Ground state of 18 particles with the Yukawa repulsion exp(−3r)/r in a 2D harmonic trap

18 identical classical particles move in 2 dimensions, each with the energy U = ρ²/2 at distance ρ from the centre. Each of the 153 pairs adds v = exp(−3r)/r, with r the straight-line distance. Enclose the lowest energy E₀ over all configurations.

Bounds, including the cost of any other n, are rounded outwards (lower ones down, upper ones up). Gaps come from the printed bounds.

The tangent in r² at r = 1.26 gives v ≥ 0.061403 − 0.027268r² (rounded outwards). As Σ_pairs r² ≤ 18 Σρ², each particle is left with U − 0.490824ρ² ≥ 0, and E₀ ≥ 9.39. A regular 18-gon at ρ = 1.31 has the distances 0.455, 0.896, 1.31, 1.684, 2.007, 2.269, 2.462, 2.58, 2.62. Unrounded, they give v = 0.5614, 0.07588, 0.01500, 0.003797, 0.001209, 0.0004875, 0.0002518, 0.0001685, 0.0001473, with U = 0.85805, so E₀ ≤ 27.30.

The best of 600 numerical descents (one mirror line), with its particles grouped by ρ, and with distances and energies from the unrounded positions:
particles | ρ | azimuths φ (°) | nearest r | ΣU | Σv within
1 | 0.003 | 328 | 0.679 | 4×10⁻⁶ | 0
6 | 0.68 to 0.69 | 30 90 148 206 266 328 | 0.67 to 0.68 | 1.42086 | 1.28636
11 | 1.28 to 1.41 | 0 32 65 98 131 165 198 231 263 296 328 | 0.71 to 0.75 | 10.05161 | 1.55068
Pairs between rows add 1.10620 (1 with 2), 0.14419 (1 with 3), 2.61900 (2 with 3). The total, verified and rounded up, gives E₀ ≤ 18.179.

Let K(x, x′) = Σ_m K_m(ρ, ρ′) cos m(φ − φ′). If each K_m is a positive semidefinite form in a few functions of ρ, then Σ_ij K, with i = j included, is a sum of squares. Subtracting it and sharing the one-body terms among the pairs gives E₀ ≥ 153 min [v − 2K(x, x′) + W(x) + W(x′)] with W = [U − K(x, x)]/17. With functions adapted to the trial configuration above, a semidefinite program picks K at sampled positions, and the minimum is then bounded rigorously on small cells, and far out by the growth of U. Its dual, the relaxed optimum, is a pair distribution that no configuration need have. The table gives its (uncertified) particle count and mean ρ in zones cut midway between the rows above. Gaps are relative to 18a|v′(a)| = 9.30, with a = 0.714 the median nearest distance.
functions for m = 0, 1, … | relaxed optimum | lower bound | gap | seconds
3 2 1 1 | 0.27 at 0.14, 14.09 at 0.77, 3.64 at 1.47 | 13.16 | 54% | 6.7
4 3 2 2 1 1 | 1.21 at 0.05, 3.63 at 0.6, 13.16 at 1.17 | 16.17 | 22% | 6.1
5 4 3 3 2 2 2 1 1 1 | 0.62 at 0.15, 6.38 at 0.64, 11 at 1.32 | 17.690 | 5.3% | 8.8
7 6 5 5 4 4 3 3 2 2 2 1 1 1 | 1.03 at 0.03, 6.28 at 0.7, 10.69 at 1.36 | 18.136 | 0.46% | 14
9 8 7 7 6 6 5 5 5 4 4 3 3 2 2 2 2 1 1 1 | 1 at ≈0, 6.08 at 0.69, 10.92 at 1.35 | 18.157 | 0.24% | 31

A harmonic costs nothing on a thin ring where its own sum vanishes. On the trial's largest row, the unrounded angles give Σ_ij cos m(φ − φ′) = 0.01, 8×10⁻⁵, 3×10⁻⁵, 0.002, 0.04, 0.05, 0.002, 0.0001, 0.01, 1.15, 117.71, 1.76, 0.0002, 0.002 for m = 1 to 14. Of the best kernel's gap of 0.022 (with shares from unrounded values), 16% is the trial's Σ_ij K, led by m = 1 (5%) and m = 5 (5%). Passing from sampled positions to whole cells loses 53%, and the rest is pairs above the minimum.

The number n of particles with ρ < 0.3125 is 1 in the trial and 1 in the best kernel's relaxed optimum. Once n is fixed, pairs with two, one or no particles there can have separate minima. For n = 1 a new kernel gives 17 × 0.118757 + 136 × 0.1186701 ≥ 18.158. One more kernel is made for n = 0 and one for n = 2 to 18 together (59 s in all), and each n takes the best bound from any kernel, the earlier ones included:
n | E, at least
0 | 18.259
1 | 18.158
2 | 18.261
3 | 18.392
4 to 18 | 18.530
Every ground state thus has n = 1, and any other n costs at least 0.08 more. In all, 18.158 ≤ E₀ ≤ 18.179, a gap of 0.23% against the tangent's 95%.